Lowest energy at 10 flux quanta per cell in a hexagonal lattice with plane group p3m1

A spinless charge in the infinite plane has H = (−i∇ − A)² + V, with

V = −0.2 C₁ + 0.1 C₂
C₁ = sin x − sin y − sin(x − y)
C₂ = cos(2x − y) + cos(x − 2y) + cos(x + y)

The coordinates are the phases bᵢ·r of the cell's reciprocal basis, so ∇² = ∂x² + ∂x∂y + ∂y², with energies in units of ħ²b₁²/2m. Reciprocal vectors G = (h, j) have integer entries, and |G|² = h² + hj + j². Lengths are in units of 1/b₁. The field B = curl A is uniform, and B times the cell's area is 2π × 10. Bound the bottom E₀ of the spectrum.

Bounds are rounded outwards (lower ones down, upper ones up) unless marked ≈, and the factors exp(−X/2) and √(1 − exp(−X)) below are rounded up. Percentages come from the printed numbers.

The cell's area is 4π²/√0.75, so B ≈ 1.3783222, and without V the Landau levels are (2n + 1)B. Term by term V ≥ −(0.2×3 + 0.1×3) = −0.9, and subdividing the cell proves V ≥ v = −0.329. Hence E₀ ≥ B + v ≥ 1.049. By the diamagnetic inequality, E₀ is also at least its value with no field, which plane waves put above −0.056. To mix the two, let K = (−i∇ − A)² ≥ B and write H = 0.9K + (0.1K + V). The bracket is at least the bottom of −0.1∇² + V, which plane waves put above −0.207. So E₀ ≥ 0.9B − 0.207 ≥ 1.033, which gains nothing.

Let P project on the lowest Landau level. It turns a wave exp(iG·r) into exp(−X/2) times a unitary, with X = |G|²/2B. These are the waves of V and V²:

wave | G² | sum of coefficients' sizes ≤ | X | exp(−X/2) ≤
C₁ | 1 | 3 | 0.363 | 0.835
C₂ | 3 | 3 | 1.088 | 0.581
C₃ = cos x + cos y + cos(x − y) | 1 | 3 | 0.363 | 0.835
C₄ = cos 2x + cos 2y + cos(2x − 2y) | 4 | 3 | 1.45 | 0.485
C₅ = sin 2x − sin 2y − sin(2x − 2y) | 4 | 3 | 1.45 | 0.485
C₆ = sin(3x − 2y) − sin(3x − y) + sin(2x − 3y) − sin(2x + y) − sin(x − 3y) + sin(x + 2y) | 7 | 6 | 2.54 | 0.281
C₇ = cos 3x + cos 3y + cos(3x − 3y) | 9 | 3 | 3.26 | 0.196
C₈ = cos(4x − 2y) + cos(2x − 4y) + cos(2x + 2y) | 12 | 3 | 4.35 | 0.114

So ‖PVP‖ ≤ 0.6×0.835 + 0.3×0.581 = 0.6753. Each wave leaks out of the level with amplitude √(1 − exp(−X)), so the squared coupling to higher levels is at most (0.6×0.552 + 0.3×0.815)² ≤ 0.332. It's also at most ‖PV²P‖, and
V² = 0.075 − 0.04 C₁ + 0.05 C₂ − 0.04 C₃ − 0.02 C₄ + 0.04 C₅ + 0.02 C₆ + 0.01 C₇ + 0.005 C₈
makes that at most 0.075 + 0.12×0.835 + 0.15×0.581 + 0.12×0.835 + 0.06×0.485 + 0.12×0.485 + 0.12×0.281 + 0.03×0.196 + 0.015×0.114 ≤ 0.492. The two blocks of H are at least B − 0.6753 ≥ 0.7030 and 3B + v ≥ 3.8059. The 2×2 matrix with that diagonal and squared coupling 0.332 gives E₀ ≥ 0.599, which is no improvement. From above, the level's Gaussian state damps each wave by exp(−X). Centred at (2/3, 4/3)π, where C₁ ≈ 2.60 and C₂ ≈ 3.00, it gives E₀ ≤ 1.118.

The unitaries for (1, 0) and (0, 1) commute up to exp(±2πi × 1/10), so they reduce to 10×10 clock and shift matrices, times phases exp(iθ₁) and exp(iθ₂). Now let P keep N levels. At each θ, Ritz's method gives an upper bound. Any E < (2N + 1)B + v is a lower one if no eigenvalue falls below it on subtracting [PV²P − (PVP)²]/[(2N + 1)B + v − E] (Schur). The best state's energy is stationary in θ, so a grid of half-spacing δ misses it by at most ½Σ|V(G)|(|h| + |j|)²δ² ≈ 1.70δ², an allowance that the lower bounds include.

N | (2N + 1)B + v | E₀ ≥ | E₀ ≤ | width/(B − E₀) | allowance for θ | time
1 | 3.81 | 1.11457 | 1.11553 | 0.36% | 5.8×10⁻⁵ | 1.6 s
2 | 6.56 | 1.11492 | 1.11529 | 0.14% | 5.8×10⁻⁵ | 2.3 s
4 | 12.08 | 1.114975 | 1.115045 | 0.027% | 5.8×10⁻⁵ | 4.4 s

So 1.114975 ≤ E₀ ≤ 1.115045, and the lattice lowers the energy by between 0.263277 and 0.263348. The lowest level's upper bound alone finds 99.8% of the proved 0.263277. At other fields:

flux quanta | B | E₀ | B − E₀
0 | 0 | [−0.056, −0.055] | [0.055, 0.056]
5 | 0.6892 | [0.458, 0.459] | [0.230, 0.232]
10 | 1.3783222 | [1.114975, 1.115045] | [0.263277, 0.263348]
20 | 2.7566 | [2.475, 2.477] | [0.279, 0.282]